Grand potential of free fermions on the NiAs net with two types of bond at T = 1

The infinite NiAs net has sites A, B, C and D in each cell (r₁,r₂,r₃). With a bare letter meaning cell 0, the bonds of type 1 are the translates of A–B, A–B(1,0,0), A–B(0,1,0), A–D(0,0,−1), A–D(1,0,−1) and A–D(0,1,−1); those of type 2 are the translates of B–C, B–C(1,0,0), B–C(0,1,0), C–D, C–D(−1,0,0) and C–D(0,−1,0). Spinless fermions hop with the one-particle matrix h, whose elements are −2 on type 1 and −1 on type 2, with site energies −1 on A, C and 1 on B, D measured from the chemical potential. With Boltzmann's constant 1, bound W = −T ln 2 − Ω, where Ω is the grand potential per site.

Bounds are rounded outwards (lower ones down, upper ones up), and the gaps between them come from the printed numbers.

Over h's eigenvalues ε, Ω = ⟨ε⟩/2 − T⟨ln 2cosh(ε/2T)⟩. So W is the mean of g(x) = ln cosh((1/2)√x) over the spectrum of x = h². As a sum of T ln(1 + x/ν²) over Matsubara frequencies ν, g has derivatives of alternating sign. The absolute entries of h map the site weights (4, 3, 2, 3) to (40, 33, 20, 33), at most 11 times as much, so x ≤ 121. The site energies anticommute with the hopping, so x ≥ 1.

Summing the squares in a row of hᵏ gives the diagonal of h²ᵏ.
At A, h²: 6×2² + 1² = 25; h⁴: 25² + 6×8² + 6×4² + 6×2² = 1129; h⁶: 6×92² + 6×36² + 25² + 12×18² + 6×10² + 6×8² + 12×4² + 18×2² = 64321; h⁸: 1129² + 6×592² + 6×248² + 12×144² + 6×72² + 14×60² + 12×32² + 12×20² + 12×8² + 12×4² = 4094833.
At B and D, h²: 3×2² + 4×1² = 16; h⁴: 16² + 12² + 6×5² + 6×4² + 3² + 6×1² = 661; h⁶: 3×92² + 3×36² + 3×31² + 3×20² + 6×18² + 16² + 4×12² + 3×10² + 3×8² + 6×6² + 6×5² + 15×4² + 3² + 6×2² + 6×1² = 37276; h⁸: 661² + 624² + 6×346² + 6×328² + 156² + 6×84² + 6×82² + 6×80² + 2×60² + 6×42² + 6×40² + 12×32² + 6×20² + 6×10² + 12×8² + 12×4² = 2379145.
At C, h²: 7×1² = 7; h⁴: 7² + 6×4² + 12×2² = 193; h⁶: 6×31² + 6×20² + 6×12² + 6×8² + 7² + 12×6² + 18×4² + 12×2² = 10231; h⁸: 6×248² + 193² + 6×144² + 6×100² + 14×60² + 12×32² + 6×24² + 12×20² + 6×12² + 12×8² + 12×4² = 663457.

For k = 0, 1, …, the moments mₖ = ⟨xᵏ⟩ begin 1, 16, 661, 37276, 2379145, 162286696, 11556993181, 848932022836. The means of (121 − x)xᵏ begin 105, 1275, 42705, 2131251, 125589849, 8079697035. Those of (x − 1)xᵏ begin 15, 645, 36615, 2341869, 159907551, 11394706485, and with both factors 1170, 41430, 2088546, 123458598.

A Gauss, Radau or Lobatto rule replaces the spectrum by a few weighted nodes with the same moments up to order K, fixing none, one or both ends of x's range as nodes. The others are the roots of a polynomial that is orthogonal under the weight which vanishes at those ends. The rule integrates a Hermite interpolant of g, whose remainder has one sign, so rules with a node at 1 give lower bounds and the others upper bounds.
K = 1: Lobatto gives (7/8) g(1) + (1/8) g(121) ≈ 0.10510 + 0.60086, so W ≥ 0.705.
   Gauss gives g(16), so W ≤ 1.326.
K = 2: Radau gives (9/14) g(1) + (5/14) g(43) ≈ 0.077 + 0.924, so W ≥ 1.001.
   Radau gives (245/254) g(85/7) + (9/254) g(121) ≈ 1.0411 + 0.1703, so W ≤ 1.212.
K = 3: Lobatto gives (397/671) g(1) + 0.3973 g(1381/39) + (37/3338) g(121) ≈ 0.071 + 0.908 + 0.053, so W ≥ 1.032.
   Gauss, from the roots of 27x² − 1780x + 10633, gives 0.8222 g(6.643) + 0.17776 g(59.283) ≈ 0.5499 + 0.5612, so W ≤ 1.112.
K = 4: Radau, from the roots of 185x² − 15988x + 235899, gives 0.4651 g(1) + 0.42312 g(18.879) + 0.111733 g(67.5428) ≈ 0.05587 + 0.63140 + 0.38172, so W ≥ 1.068.
   Radau, from the roots of 1985x² − 117592x + 620575, gives 0.7913 g(5.856) + 0.2054 g(53.38) + 0.003312 g(121) ≈ 0.4764 + 0.6081 + 0.0159, so W ≤ 1.101.
K = 5: Lobatto, from the roots of x² − 79.650x + 1035.4, gives 0.4343 g(1) + 0.4325 g(16.36) + 0.1321 g(63.29) + 0.001064 g(121) ≈ 0.052 + 0.582 + 0.434 + 0.005, so W ≥ 1.073.
   Gauss, from the roots of 255940x³ − 28292625x² + 738620808x − 2656927243, gives 0.69752 g(4.268) + 0.22834 g(33.356) + 0.074141 g(72.92) ≈ 0.3202 + 0.5018 + 0.2652, so W ≤ 1.088.

Gaps are relative to the last row's midpoint, W ≈ 1.08, and some odd K are skipped.
K | W ≥ | W ≤ | gap/W
6 | 1.0793 | 1.0854 | 0.56%
7 | 1.0801 | 1.0828 | 0.25%
8 | 1.0811 | 1.0825 | 0.13%
10 | 1.08157 | 1.08183 | 0.024%
12 | 1.081658 | 1.081714 | 0.0052%
14 | 1.081676 | 1.081690 | 0.0013%
These rules and 14 exact moments took 0.7 s. The high-temperature series begins 2 − 661/192 + 9319/720 − 8089093/129024 ≈ −51.19, with growing terms. At K = 8, knowing only x ≤ 242 gives W ≤ 1.0827, and having no ceiling W ≤ 1.0828, which multiply the gap by 1.1 and 1.2. A floor of 0 in place of 1 gives W ≥ 1.0808, which multiplies it by 1.2.

The derivatives of ½√x tanh(√x/2T) and of √x alternate too. At K = 14, the first gives the energy −1.50724 ≤ ⟨H − μN⟩ ≤ −1.50712 per site, hence for the entropy s = (⟨H − μN⟩ − Ω)/T, 0.26758 ≤ s ≤ 0.26772. The second gives −1.6668 ≤ Ω ≤ −1.6638 at T = 0.